The critical coupling of a finite-range well in two dimensions

A particle in two dimensions has H = p² − λv, with ħ = 1, v = 1/r − 1 for r < 1 and v = 0 beyond. Enclose the coupling λ₁ above which it has a negative level with angular momentum ℓ = 1.

Bounds are rounded outwards (lower ones down, upper ones up). Gaps and percentages come from the rounded numbers as printed.

Writing ψ = re^(iθ)f(r) makes f a radial function in 4 dimensions, with ∇²f = f″ + 3f′/r and weight r³. At zero energy f ∝ 1/r² outside, so f′(1) = −2f(1). Let G invert f ↦ −∇²f; here Grⁿ = ((n + 4)/2 − rⁿ⁺²)/((n + 2)(n + 4)). Then 1/λ₁ is the top eigenvalue of the positive Birman–Schwinger operator K = Gv. The trace of K is (Gv)(0) = 1/2 − 1/4 = 1/4, so λ₁ ≥ 4.

For f > 0 and g = Kf, −∇²g = vf, so Barta's inequality and the Rayleigh quotient of g give inf f/g ≤ λ₁ ≤ ∫vfg/∫vg². Integrals use ∫rⁿ = 1/(n + 4) with the weight.

With f = 1, vf = 1/r − 1 and g = (1/24)h, where h = 6 − 8r + 3r².
  (6 − 8r + 3r²)(f/g − 4) = 32r − 12r² = r(32 − 12r) ≥ 0
  ∫vfh = 2 − 7/2 + 11/5 − 1/2 = 1/5
  ∫vh² = 12 − 33 + 196/5 − 74/3 + 57/7 − 9/8 = 463/840
So λ₁ ≥ 4 and λ₁ ≤ 24·(1/5)/(463/840) = 4032/463 < 8.71.

With f = 6 − 8r + 3r², vf = 6/r − 14 + 11r − 3r² and g = (1/120)h, where h = 115 − 240r + 210r² − 88r³ + 15r⁴.
  (115 − 240r + 210r² − 88r³ + 15r⁴)(f/g − 25/4) = 5/4 + 540r − 1905r²/2 + 550r³ − 375r⁴/4 = r(1 − r)[(1 − r)(725/2 − 375r/4) + 535/4] + 175r/4 + 5/4 ≥ 0
  ∫vfh = 230 − 1525/2 + 1177 − 2151/2 + 4352/7 − 226 + 143/3 − 9/2 = 331/42
  ∫vh² = 13225/3 − 68425/4 + 32220 − 113470/3 + 210830/7 − 66975/4 + 58204/9 − 8342/5 + 2865/11 − 75/4 = 1579861/13860
So λ₁ ≥ 25/4 = 6.25 and λ₁ ≤ 120·(331/42)/(1579861/13860) < 8.30.

So 6.25 ≤ λ₁ ≤ 8.30, a gap of 25% of λ₁ itself. Numerically (uncertified) λ₁ ≈ 8.248. On the same scale the lower bounds 4.00, 4.00 and 6.25 miss it by 52%, 52% and 24%, and the upper bounds 8.71 and 8.30 by 5.6% and 0.63%.